A lower bound worked in full for the pyrazine radical anion (C₄H₄N₂⁻), (3e, 3o)

The model geometry is planar D2h, with these bond lengths in Å: C1–C2, C3–C4 1.36; C1–N2, C2–N1, C3–N1, C4–N2 1.37; C1–H1, C2–H2, C3–H3, C4–H4 1.09. Angles: C3–N1–C2 111°, H2–C2–N1 115°. H is the Coulomb Hamiltonian of 3 electrons in the 3 natural orbitals of a ²B₃u CASSCF/cc-pVDZ solution, with 20 inner orbitals (6 ag, 1 b₁g, 3 b₃g, 5 b₁u, 4 b₂u, 1 b₃u) kept full.

Orbitals (D2h labels; main atomic weights):
1 (b₂g): π(C–N); N 2p 71%, C 2p 28%
2 (b₃u): π*(C–N); N 2p 73%, C 2p 23%
3 (b₂g): π*(C–C, C–N); C 2p 61%, N 2p 28%, non-valence 11%

With E_pq = Σ_σ a†_pσ a_qσ, and leaving out the constant energy of the nuclei and inner orbitals, H = Σ h_pq E_pq + ½ Σ (pq|rs)(E_pq E_rs − δ_qr E_ps). The integrals below, rounded to whole millihartrees (mEh), define this finite model, whose lower bounds say nothing about the continuum. Those not related to them by permutation symmetry are zero.
h₁₁ = −836, h₂₂ = −584, h₃₃ = −259, h₁₃ = −74
(11|11) = 355, (22|22) = 355, (33|33) = 327, (11|22) = 350, (11|33) = 331, (22|33) = 334
(12|12) = 119, (13|13) = 59, (23|23) = 107
(11|13) = 58, (12|23) = 103, (13|22) = 65, (13|33) = 43

Enclose its lowest doublet energy E by a trial state and a certificate short enough to check.

Energy bounds are rounded outwards (lower ones down, upper ones up), and floors on eigenvalues and the certificate's constant are rounded down. Gaps come from the printed energies.

The determinant Φ with occupations |210⟩ has E₀ = 2h₁₁ + h₂₂ + (11|11) + 2(11|22) − (12|12) = −1320. These orthogonal functions have its spin:
E₂₁E₃₂Φ, with squared norm 2 and coupling to Φ −h₁₃ − (11|13) + 2(12|23) − (13|22) = 157
E₃₁²Φ/2, with coupling to Φ (13|13) = 59, lies −2h₁₁ + 2h₃₃ − (11|11) + (33|33) − 2(11|22) + 2(22|33) + (12|12) − (23|23) = 1106 above it
On Φ and these, H − E₀ has the lower triangle [0; 157, 1384; 59, −137, 1106]. The coefficients 1, −0.12, −0.07 give E ≤ −1320 − 22.8926/1.0337 ≤ −1342.14. Full CI, which is numerically exact, gives E ≤ −1347.419, so the correlation energy E₀ − E is 27.419 mEh.

On 3 electrons, H is a sum over pairs of K = (h + h′)/2 + v, where h and h′ act on the pair's two electrons and v is their repulsion. A doublet has on average 1.5 singlet and 1.5 triplet pairs. Each costs at least K's lowest eigenvalue for its spin (the D condition). The normalized pair 11 has 2×(−836)/2 + 355 = −481.0, and 12 has (−836 − 584)/2 + 350 ± 119. Here are K's blocks, as rounded lower triangles, each with a floor on its eigenvalues that was proved by exact elimination.
Singlet 11, 13, 22, 33: [−481.0; 29.7, −157.5; 119.0, 145.7, −229.0; 59.0, 8.5, 107.0, 68.0] ≥ −530.8
Singlet 12, 23: [−241.0; 131.0, 19.5] ≥ −295.5
Triplet 12, 23: [−479.0; 75.0, −194.5] ≥ −497.6
Triplet 13: −275.5
So E ≥ −1.5×530.8 − 1.5×497.6 = −1542.6, a gap of 712% of the correlation energy.

Holes give the Q condition. The full shell has the Fock elements F₁₁ = −836 + 355 + 2×350 − 119 + 2×331 − 59 = 703, F₂₂ = −584 + 355 + 2×350 − 119 + 2×334 − 107 = 913, F₃₃ = −259 + 327 + 2×331 − 59 + 2×334 − 107 = 1232 and F₁₃ = 54, and the energy tr(h + F) = 1169. Its 3 holes have −F for h and the same repulsion, and form 1.5 singlet and 1.5 triplet pairs.
Singlet 11, 13, 22, 33: [−348.0; 43.8, −577.5; 119.0, 145.7, −558.0; 59.0, 22.6, 107.0, −905.0] ≥ −937.5
Singlet 12, 23: [−339.0; 141.0, −631.5] ≥ −688.5
Triplet 12, 23: [−577.0; 65.0, −845.5] ≥ −860.5
Triplet 13: −695.5
So E ≥ 1169 − 1.5×937.5 − 1.5×860.5 = −1528.0, a gap of 659%.

Subtracting squares first does better. Let γ_pq = ⟨E_pq⟩ and Γ_pq,rs = Σ_στ ⟨a†_pσ a†_qτ a_sτ a_rσ⟩ = Γ_qp,sr = Γ_rs,pq in a real state, so that ⟨H⟩ = Σ h_pq γ_pq + ½ Σ (pr|qs) Γ_pq,rs. ‖B‖² is ⟨B†B⟩ summed over any spin components, and P†_pq = a†_p↑a†_q↓ + a†_q↑a†_p↓ (one term if p = q).
s₁ = ‖E₁₂ + 0.84E₂₃ + 0.22E₃₂ + 0.18E₂₁‖² = 0.0324γ₁₁ + 1.0484γ₂₂ + 0.7056γ₃₃ + 0.3024γ₁₃ + 1.0324Γ₁₂,₂₁ + 0.754Γ₂₃,₃₂ + 0.36Γ₁₁,₂₂ + 0.7424Γ₁₂,₂₃ + 1.7592Γ₁₃,₂₂ + 0.3696Γ₂₂,₃₃
s₂ = ‖P†₁₁ + 0.33P†₂₂ + 0.09P†₃₃‖² = 1.117 − γ₁₁ − 0.1089γ₂₂ − 0.0081γ₃₃ + 0.5Γ₁₁,₁₁ + 0.05445Γ₂₂,₂₂ + 0.00405Γ₃₃,₃₃ + 0.33Γ₁₁,₂₂ + 0.09Γ₁₁,₃₃ + 0.0297Γ₂₂,₃₃
s₃ = ‖E₂₃ − 0.84E₁₂ + 0.22E₂₁ − 0.18E₃₂‖² = 0.0484γ₁₁ + 0.738γ₂₂ + γ₃₃ + 0.44γ₁₃ + 0.754Γ₁₂,₂₁ + 1.0324Γ₂₃,₃₂ − 0.3696Γ₁₁,₂₂ + 0.7424Γ₁₂,₂₃ − 1.7592Γ₁₃,₂₂ − 0.36Γ₂₂,₃₃
s₄ = ‖E₁₃ + 0.09E₃₁‖² = 0.0081γ₁₁ + γ₃₃ + 1.0081Γ₁₃,₃₁ + 0.18Γ₁₁,₃₃
s₅ = ‖P†₂₂ − 0.33P†₁₁ − 0.03P†₃₃‖² = 1.1098 − 0.1089γ₁₁ − γ₂₂ − 0.0009γ₃₃ + 0.05445Γ₁₁,₁₁ + 0.5Γ₂₂,₂₂ + 0.00045Γ₃₃,₃₃ − 0.33Γ₁₁,₂₂ + 0.0099Γ₁₁,₃₃ − 0.03Γ₂₂,₃₃

In ⟨H⟩ − 190s₁ − 228.9s₂ − 72s₃ − 79.1s₄ − 9.7s₅, these coefficients change:
constant: −1.117×228.9 − 1.1098×9.7 ≥ −266.45
γ₁₁: −836 − 0.0324×190 + 228.9 − 0.0484×72 − 0.0081×79.1 + 0.1089×9.7 ≈ −616.33
γ₂₂: −584 − 1.0484×190 + 0.1089×228.9 − 0.738×72 + 9.7 ≈ −801.7
γ₃₃: −259 − 0.7056×190 + 0.0081×228.9 − 72 − 79.1 + 0.0009×9.7 ≈ −542.3
γ₁₃: −148 − 0.3024×190 − 0.44×72 ≈ −237.14
Γ₁₁,₁₁: 177.5 − 0.5×228.9 − 0.05445×9.7 ≈ 62.52
Γ₁₂,₂₁: 119 − 1.0324×190 − 0.754×72 ≈ −131.44
Γ₁₃,₃₁: 59 − 1.0081×79.1 ≈ −20.74
Γ₂₂,₂₂: 177.5 − 0.05445×228.9 − 0.5×9.7 ≈ 160.19
Γ₂₃,₃₂: 107 − 0.754×190 − 1.0324×72 ≈ −110.59
Γ₃₃,₃₃: 163.5 − 0.00405×228.9 − 0.00045×9.7 ≈ 162.57
Γ₁₁,₂₂: 119 − 0.36×190 − 0.33×228.9 + 0.3696×72 + 0.33×9.7 ≈ 4.88
Γ₁₁,₃₃: 59 − 0.09×228.9 − 0.18×79.1 − 0.0099×9.7 ≈ 24.06
Γ₁₂,₂₃: 206 − 0.7424×190 − 0.7424×72 ≈ 11.49
Γ₁₃,₂₂: 206 − 1.7592×190 + 1.7592×72 ≈ −1.59
Γ₂₂,₃₃: 107 − 0.3696×190 − 0.0297×228.9 + 0.36×72 + 0.03×9.7 ≈ 56.19
Sharing each, unrounded, among its equal moments gives new integrals, and a new K.
Singlet 11, 13, 22, 33: [−491.28; −1.82, −269.05; 4.88, −1.12, −481.33; 24.06, −23.03, 56.19, −217.16] ≥ −493.38
Singlet 12, 23: [−490.46; 11.46, −448.60] ≥ −493.40
Triplet 12, 23: [−227.57; 0.03, −227.41] ≥ −227.58
Triplet 13: at least −227.58
So E ≥ −266.45 − 1.5×493.40 − 1.5×227.58 = −1347.92, a gap of 1.8%, and with the short trial state −1347.92 ≤ E ≤ −1342.14.

What each square buys, with the weights optimized afresh each time:
square | E ≥ with those up to it | E ≥ with all but it
s₁ | −1382.9 | −1541.3
s₂ | −1350.9 | −1382.9
s₃ | −1349.2 | −1350.1
s₄ | −1348.0 | −1349.2
s₅ | −1347.9 | −1348.0

A semidefinite program over all squares of aa, a†a† and a†a (DQG) certifies −1347.801 (a gap of 1.4%, in 0.03 s). Adding T1 and T2′, the sums of two squares of cubic operators whose three-electron terms cancel, gives −1347.421 (exact but for rounding).